Raising a lower bound with many small moment matrices: the out-of-plane π electrons of the molecule C#[C][MgH] with its C2–C1–H4 angle at 165°

The molecule C₂H₂Mg (SMILES C#[C][MgH], with its heavy atoms numbered from the left), with its C2–C1–H4 angle set to 165°. Bond lengths in Å: C1–C2 1.21. We keep 2 electrons in 3 atom-centred combinations of RHF/6-31G orbitals, and freeze the other 24. They are 1 = p(C1), 2 = p(C2), 3 = p(Mg).

Let a_p and b_p remove an up and a down electron from orbital p, and E_pq = a_p†a_q + b_p†b_q. Then H = Σ h_pq E_pq + ½ Σ (pq|rs) (E_pq E_rs − δ_qr E_ps) is defined by these rounded integrals, with h_pq = h_qp and (pq|rs) = (qp|rs) = (rs|pq). Any others are set to zero. That can drop small repulsion integrals, apart from their mean field, which we add to h. With that and the rounding, this H is only a model of the active space. Energies are in millihartree.
h11 = −661, h22 = −639, h33 = −262, h12 = −180, h13 = 7, h23 = −65
(11|11) = 624, (11|22) = 350, (11|33) = 143, (22|22) = 637, (22|33) = 202, (33|33) = 257
(12|12) = 6, (23|23) = 2
(11|12) = −11, (11|13) = −2, (22|12) = −12, (22|23) = −5, (33|13) = −2

E₀ is the lowest energy of this finite-basis H for N↑ = 1 up and N↓ = 1 down electrons. Write u_p = a_p†a_p and d_p = b_p†b_p for the occupations. ⟨H⟩ is linear in the moments, the expectation values of normal-ordered products, which make up the reduced density matrices (RDMs). As H is real, we can take the state to be real, so that a product and its adjoint have the same moment. We also average every state over exchanging up and down, so that ⟨d1⟩ = ⟨u1⟩ and so on. Minimizing ⟨H⟩ over all values of the moments that meet a chosen set of necessary conditions is a semidefinite program, and gives a lower bound (the variational 2-RDM method, or bootstrap).

The N-representability conditions that we impose are:
- Sum rules: ⟨(N↑ − 1)X⟩ = ⟨(N↓ − 1)X⟩ = 0, where X is 1, a_p†a_q or b_p†b_q.
- Box bounds: a product of occupations has a moment between 0 and 1, and any other moment is within ±0.5.
- ⟨A†A⟩ ≥ 0 for each single operator A that is a product of one or two creators or annihilators.
- The square O†O has ⟨O†O⟩ ≥ 0 for every real combination O of the operators in a chosen basis, so that their moment matrix ⟨A†B⟩ is positive semidefinite. It has a block for each way of changing N↑ and N↓, up to exchanging them: a†a (with b†b and 1), a†b, aa, ba, a†a†, a†b†, a and a†. Complete blocks give the P (pair), Q (hole pair) and G (particle–hole) conditions. With only two electrons, P alone would already be exact.

This H is small enough to diagonalize, so we do that first. To make a trial state, we take the main kets of the exact lowest state, and optimize and round their amplitudes. This trial state, which we don't normalize, gives an upper bound. In its kets, pq creates the singlet pair a_p†b_q† + a_q†b_p†, and pp creates a_p†b_p†.
ψ = 100|12⟩ + 71|11⟩ + 69|22⟩ + 20|13⟩ + 15|23⟩ + 2|33⟩
Its energy is U ≈ −1224.105, and its correlation energy, counted from the determinant of its most occupied natural orbitals, is 24. The orbitals hold 0.99, 0.97 and 0.04 electrons. By the gap we mean U minus the lower bound, and by a gain or loss a rise or fall of the lower bound. We also solve with complete blocks beforehand, and use that bound and E₀ to judge our progress and decide when to stop.

We start with an empty basis. The bound is then −1526.

Small matrices are cheaper than large ones, so instead of enlarging that basis we now choose small sets of operators of one type, and require each set's own moment matrix to be positive semidefinite. Sets may overlap. A step can start a new set, extend one, or merge two, and its cost is the number of new entries below the diagonal. At each step we look for moves that would rule out the current minimizer, and shortlist them by cheap estimates that use ψ. We try each candidate by solving again, and keep the one that gains most for its cost. Those that we show or work through are picked afterwards: the best of each sort of move, and a random sample of the others. Choices are made before rounding, and ties or very near ties are broken arbitrarily. Gains, losses and computed bounds follow from the rounded gaps, so a very small gain or loss shows as zero. Moments, matrix entries, weights and other diagnostics are each rounded from unrounded values, so they can disagree in the last digits, or show as zero when small. Numbers are computed in floating point unless they are called proved. Proved bounds are rounded outwards, and the windows between them come from the printed numbers, as do percentages. By the minimizer we mean the optimal moments, taken near their analytic centre if they aren't unique.

Step 1. The gap is 302. We try 20 candidates, and show 6.
candidate | a violated O | ⟨O†O⟩ | in ψ | cost | gain
start {a1†a2, a1†a3} | a1†a3 − 0.6 a1†a2 | −0.42 | 0.076 | 1 | 108
start {u2, a2†a3} | a2†a3 − 0.6 u2 | −0.42 | 0.076 | 1 | 108
start {a1†b3, a2†b3} | a1†b3 − a2†b3 | −1.0 | 0.04 | 1 | 22
start {b2a1, b2a2} | b2a2 − 0.6 b2a1 | −0.42 | 0.003 | 1 | 23
start {b3a2, b2a3} | b3a2 + b2a3 | −1.0 | 0.03 | 1 | 2
start {a3†b1†, a3†b2†} | a3†b1† + a3†b2† | −1.0 | 0.10 | 1 | 22
We start {a1†a2, a1†a3}.

The dual solution is a certificate: it writes ⟨H⟩ as the bound plus nonnegative terms, such as weighted squares. A term's slack is its value in ψ, so the slacks add up to the gap and show where the bound, or ψ, falls short. In a tight certificate, an operator's square can therefore have a large weight only if the operator nearly annihilates ψ. A certificate's split into squares isn't unique, so squares that we quote in different places can come from different splits.

Step 2. The gap is 193.9. We try 19 candidates, and show 6.
Terms with most slack, taking at most one from each block: 736(0.5 − ⟨a1†a2⟩) has 29; 137⟨u1d1⟩ has 22.
The off-diagonal moments that lower the minimizer's energy most, relative to ψ, are ⟨a1†a2⟩ = 0.5 (0.46 in ψ; coefficient −720 in ⟨H⟩, counting every term with this moment), ⟨a1†a3⟩ = −0.5 (0.10 in ψ; coefficient 28 in ⟨H⟩), ⟨a2†a3⟩ = 0.15 (0.10 in ψ; coefficient −260 in ⟨H⟩) and ⟨d2a1†a2⟩ = 0.5 (0.22 in ψ; coefficient −48 in ⟨H⟩).
candidate | a violated O | ⟨O†O⟩ | in ψ | cost | gain
add u1 to {a1†a2, a1†a3} | a1†a3 + 0.6 u1 | −0.37 | 0.31 | 2 | 22.3
start {a1†b2, a2†b2} | a1†b2 + 0.6 a2†b2 | −0.44 | 0.012 | 1 | 21.7
start {a3†b1, a3†b2} | a3†b1 − a3†b2 | −1.1 | 0.06 | 1 | 24.1
start {b1a1, b2a1, b2a2} | b1a1 + b2a2 − 0.8 b2a1 | −2.3 | 0.12 | 3 | 50.4
start {b1a1, b1a2} | b1a1 − 0.6 b1a2 | −0.44 | 0.004 | 1 | 21.2
start {b1a3, b2a3} | b2a3 + 0.9 b1a3 | −0.86 | 0.035 | 1 | 21.8
We start {a3†b1, a3†b2}.

Step 3. The gap is 169.8. We try 23 candidates, and show 7.
The minimizer has ⟨a1†a3⟩ = −0.5 (0.10 in ψ; coefficient 28 in ⟨H⟩), ⟨u1⟩ = 0.5, ⟨u3⟩ = 0.04 and ⟨u1u3⟩ = 0. For O = d3 + 0.6 b3†b1,
⟨O†O⟩ = ⟨u3⟩ + 0.36[⟨u1⟩ − ⟨u1u3⟩] + 1.2⟨a1†a3⟩ = 0.04 + 0.18 − 0.60 = −0.38, against 0.31 in ψ.
candidate | a violated O | ⟨O†O⟩ | in ψ | cost | gain
add u1 to {a1†a2, a1†a3} | a1†a3 + 0.6 u1 | −0.38 | 0.31 | 2 | 20.5
start {u2, b2†b3} | b2†b3 − 0.7 u2 | −0.43 | 0.21 | 1 | 7.1
start {d1, b1†b3} | b1†b3 + 0.6 d1 | −0.38 | 0.31 | 1 | 6.9
start {b3†b1, d3} | d3 + 0.6 b3†b1 | −0.38 | 0.31 | 1 | 6.9
start {b2a2, b3a2} | b2a2 − b3a2 | −1.0 | 0.09 | 1 | 10.0
start {b2a2, b2a3} | b2a2 − b2a3 | −1.0 | 0.09 | 1 | 10.0
start {b2a2, b3a3} | b2a2 + b3a3 | −1.0 | 0.16 | 1 | 2.0
We add u1 to {a1†a2, a1†a3}.

Step 4. The gap is 149.3. We try 21 candidates, and show 4.
The minimizer has ⟨d2a2†a3⟩ = 0.5 (0.03 in ψ; coefficient −20 in ⟨H⟩), ⟨u2d2⟩ = 0 and ⟨u2d3⟩ = 0. For O = b2a2 − b3a2,
⟨O†O⟩ = ⟨u2d2⟩ + ⟨u2d3⟩ − 2⟨d2a2†a3⟩ = 0.00 + 0.00 − 1.00 = −1.00, against 0.09 in ψ.
candidate | a violated O | ⟨O†O⟩ | in ψ | cost | gain
start {1, a1†a2, b2†b1} | a1†a2 + b2†b1 − 0.7 | −0.91 | 0.50 | 3 | 5.9
start {a2†a3, b2†b3} | a2†a3 + b2†b3 | −1.0 | 0.05 | 1 | 2.0
start {b2a2, b3a2} | b2a2 − b3a2 | −1.0 | 0.09 | 1 | 10.0
start {b3a2, b2a3} | b3a2 + b2a3 | −1.0 | 0.03 | 1 | 2.0
We start {b2a2, b3a2}.

Step 5. The gap is 139.3. We try 21 candidates, and show 6.
Slack in each block or other part of the certificate, leaving out any that rounds to zero: box bounds 63, single operators 40, a†a 22, a†b 1, ba 13.
Off the diagonal, the energy is lowered most by ⟨a1†a2⟩ = 0.494 (0.460 in ψ; coefficient −720 in ⟨H⟩), ⟨d2a1†a2⟩ = 0.5 (0.22 in ψ; coefficient −48 in ⟨H⟩) and ⟨a1†b2†b1a2⟩ = −0.5 (0.32 in ψ; coefficient 12 in ⟨H⟩).
The minimizer has ⟨a1†b1†b2a2⟩ = −0.5 (0.16 in ψ; coefficient 12 in ⟨H⟩), ⟨u1⟩ = 0.5, ⟨u2⟩ = 0.49, ⟨u1d1⟩ = 0, ⟨u1d2⟩ = 0.49, ⟨u2d2⟩ = 0, ⟨a1†a2⟩ = 0.49, ⟨d1a1†a2⟩ = −0.01 and ⟨d2a1†a2⟩ = 0.5. For O = a1†b1† + 0.8 a2†b2† + 0.4 a1†b2†,
⟨O†O⟩ = [1 − 2⟨u1⟩ + ⟨u1d1⟩] + 0.64[1 − 2⟨u2⟩ + ⟨u2d2⟩] + 0.16[1 − ⟨u1⟩ − ⟨u2⟩ + ⟨u1d2⟩] + 1.6⟨a1†b1†b2a2⟩ + 0.8[⟨d1a1†a2⟩ − ⟨a1†a2⟩] + 0.64[⟨d2a1†a2⟩ − ⟨a1†a2⟩] = 0.00 + 0.01 + 0.08 − 0.80 − 0.40 + 0.01 = −1.10, against 0.26 in ψ.
candidate | a violated O | ⟨O†O⟩ | in ψ | cost | gain
add b1a1 to {b2a2, b3a2} | b1a1 + b2a2 | −1.0 | 0.63 | 2 | 6.0
start {a2†a1, u2, b2†b1} | a2†a1 − u2 + b2†b1 | −1.5 | 0.76 | 3 | 7.9
start {a2†a3, b2†b3} | a2†a3 + b2†b3 | −1.0 | 0.05 | 1 | 2.0
start {b1a2, b3a2} | b3a2 + 0.6 b1a2 | −0.42 | 0.18 | 1 | 4.0
start {a1†b1†, a1†b2†, a2†b2†} | a1†b1† + 0.8 a2†b2† + 0.4 a1†b2† | −1.1 | 0.26 | 3 | 64.5
start {a1†b1†, a2†b2†} | a1†b1† + a2†b2† | −1.0 | 0.67 | 1 | 6.0
We start {a1†b1†, a1†b2†, a2†b2†}.

Step 6. The gap is 74.8. We try 23 candidates, and show 6.
Slack by part: box bounds 24, single operators 6, a†a 14, a†b 11, ba 2, a†b† 18.
candidate | a violated O | ⟨O†O⟩ | in ψ | cost | gain
add d2 to {u1, a1†a2, a1†a3} | a1†a3 + 0.8 d2 − 0.6 u1 | −0.88 | 0.16 | 3 | 21.7
start {a2†a3, b2†b3} | a2†a3 + b2†b3 | −0.76 | 0.055 | 1 | 1.6
start {a2†b1, a2†b3} | a2†b1 − a2†b3 | −1.3 | 0.09 | 1 | 5.3
start {b1a1, b2a2} | b1a1 − b2a2 | −0.24 | <0.001 | 1 | 27.4
start {b3a1, b3a3} | b3a3 − 0.9 b3a1 | −0.60 | 0.008 | 1 | 1.7
start {b3a2, b2a3} | b3a2 + b2a3 | −0.90 | 0.029 | 1 | 1.8
We start {b1a1, b2a2}.

Step 7. The gap is 47.4. We try 22 candidates, and show 5.
Terms with most slack: the square of a1†b1† + 0.99 a2†b2† + 0.95 a1†b2† with weight 188 has 16; the square of a3†b2 − a3†b1 with weight 202 has 12.
candidate | a violated O | ⟨O†O⟩ | in ψ | cost | gain
add b1a2 to {b2a2, b3a2} | b3a2 + 0.7 b1a2 | −0.51 | 0.23 | 2 | 4.6
add b2a1 to {b1a1, b2a2} | b1a1 − 0.6 b2a1 | −0.11 | 0.004 | 2 | 24.9
start {a1†b2, a3†b2} | a1†b2 − 0.7 a3†b2 | −0.40 | 0.46 | 1 | 2.4
start {b1a1, b2a1} | b1a1 − 0.6 b2a1 | −0.11 | 0.004 | 1 | 4.5
start {b1a2, b3a2} | b3a2 + 0.7 b1a2 | −0.51 | 0.23 | 1 | 3.8
We add b2a1 to {b1a1, b2a2}.

Step 8. The gap is 22.50. We try 22 candidates, and show 6.
Slack by part: box bounds 18.3, a†a 1.0, ba 0.1, a†b† 3.1.
Off the diagonal, the energy is lowered most by ⟨a1†b2†b1a2⟩ = −0.5 (0.32 in ψ; coefficient 12 in ⟨H⟩), ⟨a2†a3⟩ = 0.129 (0.099 in ψ; coefficient −260 in ⟨H⟩) and ⟨d3a1†a3⟩ = 0.31 (0.00 in ψ; coefficient −8 in ⟨H⟩).
candidate | a violated O | ⟨O†O⟩ | in ψ | cost | gain
add a2†b1† to {a1†b1†, a1†b2†, a2†b2†} | a1†b2† + a2†b1† + 0.9 a2†b2† | −1.0 | 0.62 | 3 | 10.18
start {a1†a3, d2} | a1†a3 + 0.7 d2 | −0.43 | 0.32 | 1 | 2.96
start {a2†b1, a2†b3} | a2†b3 − 0.9 a2†b1 | −1.0 | 0.07 | 1 | 4.52
start {b2a1, b1a2} | b2a1 + b1a2 | −0.37 | 1.3 | 1 | 2.22
start {b2a2, b3a3} | b3a3 + 0.9 b2a2 | −0.78 | 0.13 | 1 | 1.96
start {b1a3, b3a3} | b1a3 − b3a3 | −0.60 | 0.010 | 1 | 0.96
We start {a2†b1, a2†b3}.

Step 9. The gap is 17.98. We try 19 candidates, and show 5.
Terms with most slack: 12(0.5 + ⟨a1†b2†b1a2⟩) has 9.9; the square of a1†b2† + 0.8 a1†b1† + 0.65 a2†b2† with weight 246 has 3.1.
The minimizer has ⟨a1†b2†b1a2⟩ = −0.5 (0.32 in ψ; coefficient 12 in ⟨H⟩), ⟨u1⟩ = 0.49, ⟨u2⟩ = 0.48, ⟨u1d1⟩ = 0.16, ⟨u1d2⟩ = 0.31, ⟨a1†a2⟩ = 0.46 and ⟨d1a1†a2⟩ = 0.22. For O = a1†b2† + a2†b1† + 0.9 a1†b1†,
⟨O†O⟩ = 2[1 − ⟨u1⟩ − ⟨u2⟩ + ⟨u1d2⟩] + 0.81[1 − 2⟨u1⟩ + ⟨u1d1⟩] + 2⟨a1†b2†b1a2⟩ + 3.6[⟨d1a1†a2⟩ − ⟨a1†a2⟩] = 0.68 + 0.15 − 1.00 − 0.86 = −1.03, against 0.63 in ψ.
candidate | a violated O | ⟨O†O⟩ | in ψ | cost | gain
add b1†b2 to {u1, a1†a2, a1†a3} | a1†a2 + 0.9 b1†b2 − 0.8 u1 | −0.78 | 0.71 | 3 | 6.87
add b3a3 to {b2a2, b3a2} | b3a3 + 0.9 b2a2 | −0.78 | 0.13 | 2 | 1.95
add b1a2 to {b1a1, b2a1, b2a2} | b2a1 + b1a2 − 0.8 b1a1 | −1.0 | 0.66 | 3 | 9.77
add a2†b1† to {a1†b1†, a1†b2†, a2†b2†} | a1†b2† + a2†b1† + 0.9 a2†b2† | −1.0 | 0.62 | 3 | 10.18
start {a1†b1†, a1†b2†, a2†b1†} | a1†b2† + a2†b1† + 0.9 a1†b1† | −1.0 | 0.63 | 3 | 9.48
We add a2†b1† to {a1†b1†, a1†b2†, a2†b2†}.

Step 10. The gap is 7.80. We try 18 candidates, and show 7.
Terms with most slack: the square of a1†b2† − a2†b1† with weight 56 has 2.3; 4.0(0.5 + ⟨a2†b3†b2a3⟩) has 2.0; 4.0(0.5 + ⟨a2†b2†b3a3⟩) has 2.0.
The minimizer has ⟨a2†b3†b2a3⟩ = −0.5 (0.01 in ψ; coefficient 4 in ⟨H⟩), ⟨a2†b2†b3a3⟩ = −0.5 (0.00 in ψ; coefficient 4 in ⟨H⟩), ⟨u2⟩ = 0.48, ⟨u3⟩ = 0.03 and ⟨u2u3⟩ = 0. For O = b2†b3 + 0.8 a2†a3 + 0.5 a3†a2,
⟨O†O⟩ = 1.64[⟨u3⟩ − ⟨u2u3⟩] + 0.25[⟨u2⟩ − ⟨u2u3⟩] + 1.6⟨a2†b3†b2a3⟩ + ⟨a2†b2†b3a3⟩ = 0.05 + 0.12 − 0.80 − 0.50 = −1.13, against 0.17 in ψ.
candidate | a violated O | ⟨O†O⟩ | in ψ | cost | gain
add a3†b2 to {a2†b1, a2†b3} | a2†b3 − 0.7 a3†b2 | −0.45 | 0.25 | 2 | 1.63
add b2a3 to {b2a2, b3a2} | b3a2 + b2a3 | −1.0 | 0.03 | 2 | 2.06
start {a2†a3, a3†a2, b2†b3} | b2†b3 + 0.8 a2†a3 + 0.5 a3†a2 | −1.1 | 0.17 | 3 | 3.47
start {a1†b3, a2†b3} | a1†b3 + 0.9 a2†b3 | −0.012 | 0.0005 | 1 | 0.23
start {a2†b2, a3†b3} | a3†b3 − 0.7 a2†b2 | −0.51 | 0.19 | 1 | 1.58
start {b3a1, b3a2} | b3a2 − 0.9 b3a1 | −0.012 | 0.0003 | 1 | 3.49
start {b3a2, b2a3} | b3a2 + b2a3 | −1.0 | 0.03 | 1 | 1.94
We start {b3a1, b3a2}.

Step 11. The gap is 4.31. We try 18 candidates, and show 7.
Slack by part: box bounds 4.07, single operators 0.02, a†a 0.09, a†b 0.01, ba 0.08, a†b† 0.04.
Terms with most slack: 4.0(0.5 + ⟨a2†b3†b2a3⟩) has 2.0; 4.0(0.5 + ⟨a2†b2†b3a3⟩) has 2.0.
candidate | a violated O | ⟨O†O⟩ | in ψ | cost | gain
merge {a3†b1, a3†b2} and {a2†b1, a2†b3} | a2†b3 − 0.6 a3†b2 − 0.1 a2†b1 | −0.43 | 0.18 | 4 | 1.69
add b2a3 to {b2a2, b3a2} | b3a2 + b2a3 | −1.0 | 0.03 | 2 | 2.03
add b3a3 to {b1a1, b2a1, b2a2} | b3a3 + 0.9 b2a2 | −0.78 | 0.13 | 3 | 1.99
start {a2†a3, a3†a2, b2†b3} | b2†b3 + 0.8 a2†a3 + 0.5 a3†a2 | −1.1 | 0.17 | 3 | 3.58
start {a2†a3, b2†b3, b3†b2} | a2†a3 + 0.8 b2†b3 + 0.5 b3†b2 | −1.1 | 0.17 | 3 | 3.58
start {a2†b2, a3†b3} | a3†b3 − 0.7 a2†b2 | −0.52 | 0.19 | 1 | 1.66
start {b2a2, b3a3} | b3a3 + 0.9 b2a2 | −0.78 | 0.13 | 1 | 1.99
We start {b2a2, b3a3}.

Step 12. The gap is 2.316. We try 18 candidates, and show 8.
Slack by part: box bounds 2.03, a†a 0.09, a†b 0.01, ba 0.14, a†b† 0.05.
Terms with most slack: 4.0(0.5 + ⟨a2†b3†b2a3⟩) has 2.0.
Off the diagonal, the energy is lowered most by ⟨a2†b3†b2a3⟩ = −0.5 (0.01 in ψ; coefficient 4 in ⟨H⟩), ⟨a2†a3⟩ = 0.0997 (0.0987 in ψ; coefficient −260 in ⟨H⟩) and ⟨d3a1†a3⟩ = 0.023 (0.001 in ψ; coefficient −8 in ⟨H⟩).
The minimizer has ⟨a2†b3†b2a3⟩ = −0.5 (0.01 in ψ; coefficient 4 in ⟨H⟩), ⟨u1⟩ = 0.50, ⟨u2⟩ = 0.48, ⟨u3⟩ = 0.02, ⟨u1d3⟩ = 0.01, ⟨u2d3⟩ = 0.01, ⟨a1†a2⟩ = 0.46, ⟨d3a1†a2⟩ = 0.01 and ⟨a1†b3†b2a3⟩ = 0. For O = a2†b3† + 0.7 a1†b3† + 0.7 a3†b2†,
⟨O†O⟩ = 1.49[1 − ⟨u2⟩ − ⟨u3⟩ + ⟨u2d3⟩] + 0.49[1 − ⟨u1⟩ − ⟨u3⟩ + ⟨u1d3⟩] + 1.4[⟨d3a1†a2⟩ − ⟨a1†a2⟩] + 1.4⟨a2†b3†b2a3⟩ + 0.98⟨a1†b3†b2a3⟩ = 0.76 + 0.24 − 0.63 − 0.70 + 0.00 = −0.33, against 0.38 in ψ.
candidate | a violated O | ⟨O†O⟩ | in ψ | cost | gain
merge {b2a2, b3a2} and {b1a1, b2a1, b2a2} | b2a2 − b3a2 − 0.4 b2a1 − 0.3 b1a1 | −0.063 | 0.0017 | 2 | 0.000
merge {b2a2, b3a2} and {b2a2, b3a3} | b3a3 − 0.9 b3a2 | −0.050 | 0.0043 | 1 | 0.000
add b1a2 to {b2a2, b3a2} | b2a2 − 0.9 b3a2 − 0.5 b1a2 | −0.0043 | 0.0010 | 2 | 0.039
add b2a3 to {b2a2, b3a2} | b3a2 + b2a3 | −1.0 | 0.03 | 2 | 2.035
add b1a2 to {b1a1, b2a1, b2a2} | b1a1 − 0.36 b2a1 − 0.36 b1a2 | −0.00089 | 0.000032 | 3 | 0.042
start {a1†b2, a1†b3} | a1†b3 − 0.4 a1†b2 | −0.020 | 0.0056 | 1 | 0.000
start {b3a2, b2a3} | b3a2 + b2a3 | −1.0 | 0.03 | 1 | 1.965
start {a1†b3†, a2†b3†, a3†b2†} | a2†b3† + 0.7 a1†b3† + 0.7 a3†b2† | −0.33 | 0.38 | 3 | 0.000
We start {b3a2, b2a3}.

Step 13. The gap is 0.351. We try 21 candidates, and show 8.
Slack by part: a†a 0.093, a†b 0.006, ba 0.205, a†b† 0.047.
Terms with most slack: the square of a1†a3 − 0.23 a1†a2 + … with weight 562 has 0.09; the square of b3a2 − 0.87 b3a1 with weight 372 has 0.07.
Off the diagonal, the energy is lowered most by ⟨a2†a3⟩ = 0.1000 (0.0987 in ψ; coefficient −260 in ⟨H⟩), ⟨d3a1†a3⟩ = 0.023 (0.001 in ψ; coefficient −8 in ⟨H⟩) and ⟨d2a2†a3⟩ = 0.0367 (0.0333 in ψ; coefficient −20 in ⟨H⟩).
The minimizer has ⟨u2d3⟩ = 0.0089 (0.0072 in ψ). For A = a2†b3 and B = a2†b2,
⟨A†A⟩ = ⟨u3⟩ − ⟨u2d3⟩ = 0.01185
⟨A†B⟩ = ⟨a2†a3⟩ − ⟨d2a2†a3⟩ = 0.06330, ⟨B†B⟩ = ⟨u2⟩ − ⟨u2d2⟩ = 0.3311
So O = A − 0.2B has ⟨O†O⟩ = −0.00023, against 0.000032 in ψ.
candidate | a violated O | ⟨O†O⟩ | in ψ | cost | gain
merge {b2a2, b3a2} and {b3a2, b2a3} | b3a2 + b2a3 − 0.4 b2a2 | −0.035 | 0.0002 | 1 | 0.070
merge {b2a2, b3a2} and {b2a2, b3a3} | b3a3 − 0.9 b3a2 | −0.050 | 0.0043 | 1 | 0.000
add a1†b1 to {a2†b1, a2†b3} | a2†b3 − 0.8 a2†b1 − 0.5 a1†b1 | −0.049 | 0.015 | 2 | 0.000
add b2a1 to {b2a2, b3a2} | b2a2 − b3a2 − 0.6 b2a1 | −0.062 | 0.0012 | 2 | 0.000
add b2a3 to {b2a2, b3a2} | b3a2 + b2a3 − 0.4 b2a2 | −0.035 | 0.0002 | 2 | 0.070
add b1a2 to {b1a1, b2a1, b2a2} | b1a1 − 0.36 b2a1 − 0.36 b1a2 | −0.00089 | 0.000032 | 3 | 0.041
start {a2†b2, a2†b3} | a2†b3 − 0.2 a2†b2 | −0.00023 | 0.000032 | 1 | 0.043
start {b3a2, b3a3} | b3a3 − 0.9 b3a2 | −0.050 | 0.0043 | 1 | 0.000
We merge {b2a2, b3a2} and {b3a2, b2a3}.

Step 14, showing only what we keep:
step | gap | choice | cost | gain
14 | 0.281 | start {a2†b2, a2†b3} | 1 | 0.038

We stop here, because the gap meets our target of 0.263. We did try 20 more candidates, which would have gained up to 0.046, but we leave them out. We end with 9 sets and 20 entries, for which the bound is −1224.348 and the gap is 0.243:
set | loss if removed
u1, a1†a2, a1†a3 | 16.29
a3†b1, a3†b2 | 0.000
a2†b1, a2†b3 | 4.37
a2†b2, a2†b3 | 0.038
b1a1, b2a1, b2a2 | 51.8
b3a1, b3a2 | 3.54
b2a2, b3a3 | 1.998
b2a2, b3a2, b2a3 | 4.77
a1†b1†, a1†b2†, a2†b1†, a2†b2† | 9.84
Merging all the sets of each type would take 40 entries and leave a gap of 0.045.

Completing every block, which gives all of P, Q and G, would leave a gap of 0.010. Adding the T1 and T2 conditions as well, ⟨O†O + OO†⟩ ≥ 0 for every cubic O, would leave 0.010.

For a proof in whole numbers, we take the conditions that we chose, and leave out operators or split blocks wherever that loses little. We then search for whole numbers near their sum-of-squares certificate for 40⟨H⟩, by lattice reduction and simulated annealing. Each Gram matrix Z below is given by its lower triangle. It is positive semidefinite, since in Gaussian elimination every pivot is positive, and so Σ Z_AB ⟨A†B⟩ ≥ 0.

a1†a3: 11893
a1†a2: −2964 739
u1: 560 −140 27
Pivots: 11893, 0.31, 0.01

a2†b3: 571
a2†b1: −160 45
Pivots: 571, 0.17

a2†b3: 11662
a2†b2: −2236 429
Pivots: 11662, 0.28

b2a2: 21239
b1a1: −209 20693
b2a1: −14385 −14614 20266
Pivots: 21239, 20691, 0.37

b3a2: 16194
b3a1: −12899 10283
Pivots: 16194, 8.6

b3a3: 10876
b2a2: 80 1
Pivots: 10876, 0.41

b2a3: 5439
b3a2: 80 5399
b2a2: −1337 −1299 632
Pivots: 5439, 5398, 0.13

a1†b1†: 724
a2†b2†: 449 290
a1†b2†: 425 269 254
a2†b1†: 410 257 240 235
Pivots: 724, 12, 2.0, 0.21

Sum rules: (N↑ − 1)(−47472 − 6105 u1 − 12665 u2 − 5928 a2†a3 − 18338 u3 + 3543 d1 + 25798 b1†b2 − 320 b1†b3 + 3747 d2 − 2386 d3)
Subtract the averages of all these from 40⟨H⟩. For example, these coefficients of 40⟨H⟩ split as follows:
⟨a1†a2⟩: −28800 = −280 (a†a) − 2722 (a†b†) − 25798 (sum rules)
⟨a1†a3⟩: 1120 = 1120 (a†a) − 320 (a†b) + 320 (sum rules)
⟨a2†a3⟩: −10400 = −5928 (a†a) − 4472 (a†b)
⟨d1a1†a2⟩: −1760 = −29228 (ba) + 1670 (a†b†) + 25798 (sum rules)
⟨d1a1†a3⟩: −320 = −320 (sum rules)
⟨a1†b2†b1a2⟩: 480 = 480 (a†b†)
⟨a1†b1†b2a2⟩: 480 = −418 (ba) + 898 (a†b†)
⟨d2a1†a2⟩: −1920 = −28770 (ba) + 1052 (a†b†) + 25798 (sum rules)
⟨d2a2†a3⟩: −800 = 4472 (a†b) − 5272 (ba)
The remainder is −48975 + 47029⟨u1u2⟩ + 47776⟨u1u3⟩ + 47003⟨u2u3⟩ + 1790⟨u3d3⟩, which by the box bounds is at least −48975.
So E₀ ≥ −48975/40. The computed bound was −1224.348, so this shorter proof gives up 0.027.

With the trial state, we have proved −1224.375 ≤ E₀ ≤ −1224.104, a window of 0.271, or 1.1% of ψ's correlation energy. Our earlier diagonalization gave E₀ ≈ −1224.115, so the lower bound is off by 0.260 and the upper by 0.011.